Ground state of 3 logarithmic charges on the interval (0, 1) beside 2 fixed charges

3 classical unit charges move on the interval (0, 1), with the pair energy −ln|x − x′|. Each also has the energy U(x) = −2 ln|x| − 3 ln|x − 1|, from a charge 2 fixed at 0 and a charge 3 fixed at 1. Find the lowest energy E₀, and how close small clusters come to it from below.

Bounds are rounded outwards (lower ones down, upper ones up). Gaps come from the printed bounds.

With the order fixed, every term is convex, so the energy lies above its tangent plane and a stationary point is that sector's minimum. Following Stieltjes, let y = Π(x − x_i). The force on x_i from the other mobile charges is y″/(2y′), and must equal U′ = −2/x − 3/(x − 1). So (x² − x)y″ + (10x − 4)y′ vanishes at all 3 zeros of y, and is a multiple of y. The leading power fixes the factor as 36.

The operator acts as x ↦ 10x − 4, x² ↦ 22x² − 10x, x³ ↦ 36x³ − 18x². Matching powers from the top, each coefficient is the one before times −9/7, −5/13, −1/9, so y is proportional to the shifted Jacobi polynomial 91x³ − 117x² + 45x − 5, with zeros at 0.195, 0.421, 0.67.

The energy needs only symmetric functions. The discriminant Π(x_i − x_j)² is 2²·3³·5·7⁻³·13⁻³, while |y(0)| = 5·7⁻¹·13⁻¹ and |y(1)| = 2·13⁻¹. So
E₀ = −4 ln 2 − 1.5 ln 3 − 2.5 ln 5 + 3.5 ln 7 + 6.5 ln 13,
which lies between 15.038754 and 15.038755.

Cluster bounds, for comparison. Averaging over all subsets of m charges, E is 6/(m(m − 1)) times the mean energy of a subset in the weaker field tU, with t = (m − 1)/2. The same equation gives a subset's minimum. The last column is the gap per pair, relative to the unit coupling.
m | t | polynomial | best positions | minimum | factor | lower bound | gap
2 | 1/2 | 7x² − 6x + 1 | 0.227, 0.631 | 4.73124 | 3 | 14.193 | 28%